Low levels of a sum of two powers, bounded by tangent power laws

In the continuum in three dimensions, H = −∇² + V(r) (ħ = 1, mass ½), with V(r) = r − 0.2/r^(3/2). A level (n,ℓ) has n radial nodes and angular momentum ℓ. Bound (0,0), (0,1), (0,2), (1,1), (0,3), (1,2), (0,4), (2,1) and (3,0), with errors relative to each level's kinetic energy.

Bounds are rounded outwards (lower ones down, upper ones up). Errors and gaps come from the printed numbers.

Here V′ = 0.3/r^(5/2) + 1 is positive, and V″ = −0.75/r^(7/2). If V is a convex function of h(r), each tangent c + a h lies below V and bounds every level from below, by min–max. Concavity gives upper bounds. Any contact radius t is valid. The tables round the best t, and give the tangent's a and c, the level in the potential a h, and the bound that results. Errors are measured from the middle of the node count's intervals, in the last table.

For h = r², rV″ − V′ = −1.05/r^(5/2) − 1 is negative, so V is concave in h. Then a = 0.15/t^(7/2) + 0.5/t and c = 0.5t − 0.35/t^(3/2). The oscillator gives E ≤ c + M√a, with M = 4n + 2ℓ + 3. This is best where t³V′ = 0.3√t + t³ equals 0.5M².
level | M | t | a | c | level of a h | upper | error
(0,0) | 3 | 1.6 | 0.34145 | 0.6271 | 1.7530 | 2.381 | 26%
(0,1) | 5 | 2.3 | 0.2255 | 1.050 | 2.374 | 3.43 | 13%
(0,2) | 7 | 2.9 | 0.1760 | 1.379 | 2.937 | 4.32 | 8.5%
(1,1) | 9 | 3.4 | 0.14913 | 1.644 | 3.476 | 5.12 | 18%
(0,3) | 9 | 3.4 | 0.14913 | 1.644 | 3.476 | 5.12 | 6.3%
(1,2) | 11 | 3.9 | 0.1295 | 1.905 | 3.958 | 5.87 | 15%
(0,4) | 11 | 3.9 | 0.12949 | 1.9046 | 3.9583 | 5.863 | 5.0%
(2,1) | 13 | 4.4 | 0.11448 | 2.1621 | 4.3985 | 6.57 | 20%
(3,0) | 15 | 4.8 | 0.1048 | 2.367 | 4.856 | 7.23 | 23%

For h = −1/r^(3/2), rV″ + 5V′/2 = 2.5 is positive, so V is convex in h. Then a = 0.2 + 2t^(5/2)/3 and c = 5t/3. By scaling, E ≥ c + ε a⁴, where ε is a node-count bound for −∇² − 1/r^(3/2).
level | ε | t | a | c | level of a h | lower | error
(0,0) | −0.29863 | 1.03 | 0.9178 | 1.7167 | −0.2119 | 1.504 | 73%
(0,1) | −0.0026538 | 1.86 | 3.3455 | 3.100 | −0.332 | 2.76 | 45%
(0,2) | −0.00019705 | 2.5 | 6.788 | 4.167 | −0.418 | 3.74 | 32%
(1,1) | −0.00043492 | 2.3 | 5.548 | 3.833 | −0.412 | 3.42 | 84%
(0,3) | −0.000032362 | 3.1 | 11.48 | 5.167 | −0.562 | 4.60 | 24%
(1,2) | −0.000055882 | 2.9 | 9.748 | 4.833 | −0.505 | 4.32 | 67%
(0,4) | −0.0000080925 | 3.6 | 16.59 | 6.000 | −0.613 | 5.38 | 20%
(2,1) | −0.00011355 | 2.7 | 8.186 | 4.500 | −0.510 | 3.99 | 103%
(3,0) | −0.00030303 | 2.4 | 6.149 | 4.000 | −0.433 | 3.56 | 136%

For h = r, V″ = −0.75/r^(7/2) is negative, so V is concave in h. Then a = 0.3/t^(5/2) + 1 and c = −0.5/t^(3/2). By scaling, E ≤ c + ε a^(2/3), where ε is a node-count bound for −∇² + r.
level | ε | t | a | c | level of a h | upper | error
(0,0) | 2.3382 | 1.51 | 1.1071 | −0.2695 | 2.5023 | 2.233 | 9.6%
(0,1) | 3.3613 | 2.2 | 1.0418 | −0.1532 | 3.4543 | 3.302 | 1.7%
(0,2) | 4.2482 | 2.8 | 1.022868 | −0.106717 | 4.312721 | 4.2061 | 0.59%
(1,1) | 4.8845 | 3.2 | 1.01638 | −0.0873 | 4.9377 | 4.851 | 1.7%
(0,3) | 5.051 | 3.4 | 1.014074 | −0.07975 | 5.09828 | 5.0186 | 0.29%
(1,2) | 5.6298 | 3.7 | 1.0114 | −0.0703 | 5.6725 | 5.603 | 0.83%
(0,4) | 5.7945 | 3.8 | 1.010658 | −0.06750 | 5.83560 | 5.7681 | 0.16%
(2,1) | 6.2077 | 4.1 | 1.0088 | −0.0602 | 6.2441 | 6.184 | 1.4%
(3,0) | 6.7868 | 4.5 | 1.0070 | −0.0524 | 6.8184 | 6.766 | 2.8%

A validated node count gives the true levels. They are shown with the gap between the best bounds above, the uncertified kinetic energy and mean radius, and the local power 1 + rV″/V′ there:
level | E between | envelope gap | ⟨T⟩ | ⟨r⟩ | power
(0,0) | 2.1476 and 2.1477 | 82% | 0.886 | 1.47 | 0.74
(0,1) | 3.2817 and 3.2818 | 47% | 1.16 | 2.20 | 0.90
(0,2) | 4.19754 and 4.19755 | 32% | 1.44 | 2.81 | 0.94
(1,1) | 4.8222 and 4.8223 | 86% | 1.66 | 3.23 | 0.96
(0,3) | 5.01370 and 5.01371 | 25% | 1.70 | 3.35 | 0.96
(1,2) | 5.5872 and 5.5873 | 68% | 1.90 | 3.73 | 0.97
(0,4) | 5.76498 and 5.76499 | 20% | 1.95 | 3.85 | 0.97
(2,1) | 6.1549 and 6.1550 | 104% | 2.10 | 4.11 | 0.98
(3,0) | 6.7004 and 6.7005 | 139% | 2.31 | 4.48 | 0.98

Of the eight steps between these levels in order of energy, the envelopes prove (0,0) < (0,1) and (0,1) < (0,2). Concavity in r² itself (Baumgartner–Grosse–Martin) puts (1,1) below (0,3) and (1,2) below (0,4), in fact by 0.19 and 0.18.